Ground state of 20 particles with the Yukawa repulsion exp(−3r)/r in a hard-walled disc

20 identical classical particles are confined to the disc ρ ≤ 1 in 2 dimensions. Each of the 190 pairs adds v = exp(−3r)/r, with r the straight-line distance. Enclose the lowest energy E₀ over all configurations.

Bounds, including the cost of any other n, are rounded outwards (lower ones down, upper ones up). Gaps come from the printed bounds, and shares of the gap are rounded so that they add up.

The tangent in r² at r = 1.45 gives v ≥ 0.032712 − 0.011326r² (rounded outwards). All points lie in a ball of squared radius 1, so Σ_pairs r² ≤ 400, and E₀ ≥ 1.6. A regular 20-gon at ρ = 1 has the distances 0.313, 0.618, 0.908, 1.176, 1.414, 1.618, 1.782, 1.902, 1.975, 2. Unrounded, they give v = 1.25, 0.253, 0.0723, 0.0250, 0.0102, 0.00482, 0.00268, 0.00175, 0.00135, 0.00124, so E₀ ≤ 32.5.

The best of 600 numerical descents (5 mirror lines), with its particles grouped by ρ, and with distances and energies from the unrounded positions:
particles | ρ | azimuths φ (°) | nearest r | Σv within
5 | 0.438 | 36 108 180 252 324 | 0.515 | 2.557359
15 | 1 | 0 24 48 72 96 120 144 168 192 216 240 264 288 312 336 | 0.414 | 12.554434
Pairs between rows add 6.604315. The total, verified and rounded up, gives E₀ ≤ 21.7162.

Let K(x, x′) = Σ_m K_m(ρ, ρ′) cos m(φ − φ′). If each K_m is a positive semidefinite form in a few functions of ρ, then Σ_ij K, with i = j included, is a sum of squares. Subtracting it and sharing the one-body terms among the pairs gives E₀ ≥ 190 min [v − 2K(x, x′) + W(x) + W(x′)] with W = −K(x, x)/19. With functions adapted to the trial configuration above, a semidefinite program picks K at sampled positions, and the minimum is then bounded rigorously on small cells that cover all positions. Its dual, the relaxed optimum, is a pair distribution that no configuration need have. The table gives its (uncertified) particle count and mean ρ in zones cut midway between the rows above. Gaps are relative to 20a|v′(a)| = 31.3, with a = 0.414 the median nearest distance.
functions for m = 0, 1, … | relaxed optimum | lower bound | gap | seconds
3 2 1 1 1 | 2.2 at 0.32, 17.8 at 1 | 12.68 | 29% | 6.1
4 3 2 2 1 1 1 | 3.6 at 0.38, 16.4 at 1 | 17.91 | 12% | 7.4
5 4 3 3 3 2 2 1 1 1 1 | 5.02 at 0.44, 14.98 at 1 | 21.317 | 1.3% | 10
7 6 5 5 4 4 4 3 3 2 2 1 1 1 1 1 | 5.28 at 0.45, 14.72 at 1 | 21.6806 | 0.11% | 14
10 8 8 7 7 6 6 5 5 4 4 4 3 3 2 2 2 1 1 1 1 1 | 5.28 at 0.45, 14.72 at 1 | 21.6734 | 0.14% | 18
Where the bound falls, the larger basis gained less than was lost in solving and verifying.

A harmonic costs nothing on a thin ring where its own sum vanishes. On the trial's largest row, the unrounded angles give Σ_ij cos m(φ − φ′) = 0, 0, 0, 0, 0.01, 0, 0, 0, 0, 0.02, 0, 0, 0, 0 for m = 1 to 14. Of the best kernel's gap of 0.0356 (with shares from unrounded values), 38% is the trial's Σ_ij K, led by m = 0 (36%). Passing from sampled positions to whole cells loses 34%, and the rest is pairs above the minimum.

The number n of particles with ρ < 0.71875 is 5 in the trial and 5.28 in the best kernel's relaxed optimum. Once n is fixed, pairs with two, one or no particles there can have separate minima. For n = 5 a new kernel gives 10 × 0.0653045 + 75 × 0.1148649 + 105 × 0.1184594 ≥ 21.7061. One more kernel is made for n = 0 to 4 together and one for n = 6 to 20 together (25 s in all), and each n takes the best bound from any kernel, the earlier ones included:
n | E, at least
0 to 2 | 23.4742
3 | 22.8995
4 | 22.2524
5 | 21.7061
6 | 21.7395
7 | 21.8525
8 to 20 | 21.7423
Every ground state thus has n = 5, and any other n costs at least 0.023 more. In all, 21.7061 ≤ E₀ ≤ 21.7162, a gap of 0.032% against the tangent's 64%.